Temple and Lehmann bounds for a power-law potential in the s wave

In the continuum in three dimensions, H = −∇² + V(r) (ħ = 1, mass ½), with V(r) = r^(1/3). Bound the lowest level E with ℓ = 0, using N-term polynomials in r times r e^(−0.5r) or in r² times r e^(−0.08r²) as reduced radial functions. Errors are relative to the kinetic energy.

Bounds are rounded outwards (lower ones down, upper ones up), and Temple's parameter ρ is rounded down. Errors and the gap come from the printed numbers.

Temple's bound, E ≥ ⟨H⟩ − σ²/(ρ − ⟨H⟩) with σ² = ⟨H²⟩ − ⟨H⟩², follows from (H − E)(H − ρ) ≥ 0. It needs a ρ above ⟨H⟩ and no higher than the rest of this sector's spectrum. Interval arithmetic shows V ≥ 2.1848 − 0.00434644/sinh²(0.19r) − 1.10695596 sech²(0.19r). That Pöschl–Teller potential, a constant plus α²s(s − 1)/sinh²(αr) − α²b(b + 1) sech²(αr) with α = 0.19, s = 0.86 and b = 5.06, adds −α²(b − s − 2n)² to that constant for n nodes. It therefore has its second level at 2.1848 − (0.19·2.2)² ≈ 2.0101, so take ρ = 2.01. For reference, node counting gives 1.615675088 < E < 1.615675089, with a kinetic energy near 0.231. The tables give the N-term Ritz upper bound, that state's variance and Temple bound, and Lehmann's lower bound. Brackets give errors from the middle of the node count's interval.

For u = r e^(−0.5r), Hu/u = 1/r − 0.25 + r^(1/3). ⟨1/r⟩ = 1/2 = 0.5 and ⟨r^(1/3)⟩ ≈ 1.38908, so ⟨H⟩ ≈ 1.63908. The square is 1/r² − 0.5/r + 2/r^(2/3) + 0.0625 − 0.5r^(1/3) + r^(2/3), so ⟨H²⟩ ≈ 0.5000 − 0.2500 + 1.1906 + 0.0625 − 0.6945 + 2.0061 ≈ 2.8147 and σ² ≈ 0.1281. Temple subtracts 0.1281/0.3709 ≈ 0.3454.
With u normalized and ru added, the matrices of 1, H and H² are S ≈ [[1, 3], [3, 12]], H ≈ [[1.63908, 4.88026], [4.88026, 21.0645]] and G ≈ [[2.8147, 7.70467], [7.70467, 38.0091]]. From the unrounded entries, Ritz's equation is λ² − 3.81728λ + 3.56979 ≈ 0. Lehmann's bound, the best Temple bound in the span, is the root below ρ of det(G − ρH − λ(H − ρS)), here λ² − 9.37303λ + 12.4731 ≈ 0.
N | Ritz | its σ² | its Temple bound | Lehmann
1 | 1.640 (11%) | 0.1281 | 1.293 (140%) | 1.293 (140%)
2 | 1.639 (10%) | 0.102 | 1.364 (109%) | 1.6058 (4.3%)
3 | 1.6201 (1.9%) | 0.0112 | 1.591 (11%) | 1.6140 (0.73%)
4 | 1.61591 (0.10%) | 0.000799 | 1.6138 (0.81%) | 1.61513 (0.24%)
6 | 1.615745 (0.030%) | 0.000641 | 1.6141 (0.68%) | 1.61544 (0.10%)
8 | 1.61567599 (0.00039%) | 0.0000174 | 1.615631 (0.019%) | 1.615658 (0.0074%)
At N = 8 (40 ms), the Ritz state's innermost 1% of probability carries 89% of σ², and its outermost 1% carries 5%. The node count's ρ = 2.041 would take Lehmann's bound to 1.615663 (0.0052%).

For u = r e^(−0.08r²), Hu/u = 0.48 + r^(1/3) − 0.0256r². ⟨r^(1/3)⟩ ≈ 1.3825058 and ⟨r²⟩ = 75/8 = 9.375, so ⟨H⟩ ≈ 1.6225058. The square is 0.2304 + 0.96r^(1/3) + r^(2/3) − 0.024576r² − 0.0512r^(7/3) + 0.00065536r⁴, so ⟨H²⟩ ≈ 0.2304000 + 1.3272056 + 1.9551459 − 0.2304000 − 0.7373364 + 0.0960000 ≈ 2.641015 and σ² ≈ 0.008490. Temple subtracts 0.008490/0.3875 ≈ 0.02191.
Adding r²u gives S ≈ [[1, 9.375], [9.375, 146.484]], H ≈ [[1.62251, 15.1511], [15.1511, 265.8]] and G ≈ [[2.64102, 24.5605], [24.5605, 493.984]]. From the unrounded entries, Ritz's equation is λ² − 3.744225λ + 3.442441 ≈ 0. Lehmann's is λ² − 3.998942λ + 3.838900 ≈ 0.
N | Ritz | its σ² | its Temple bound | Lehmann
1 | 1.6226 (3.0%) | 0.00849 | 1.600 (6.8%) | 1.600 (6.8%)
2 | 1.6224 (2.9%) | 0.00854 | 1.600 (6.8%) | 1.600 (6.8%)
3 | 1.61660 (0.40%) | 0.00275 | 1.6096 (2.6%) | 1.6104 (2.3%)
4 | 1.61644 (0.33%) | 0.00235 | 1.6104 (2.3%) | 1.6108 (2.1%)
6 | 1.61589 (0.093%) | 0.00109 | 1.6131 (1.1%) | 1.6132 (1.1%)
8 | 1.615766 (0.039%) | 0.000642 | 1.6141 (0.68%) | 1.6142 (0.64%)
At N = 8 (80 ms), the Ritz state's innermost 1% of probability carries 50% of σ², and its outermost 1% carries 5%.

With ρ = 2.01, the tables give at best 1.615658 ≤ E ≤ 1.61567599, a gap of 0.0078%.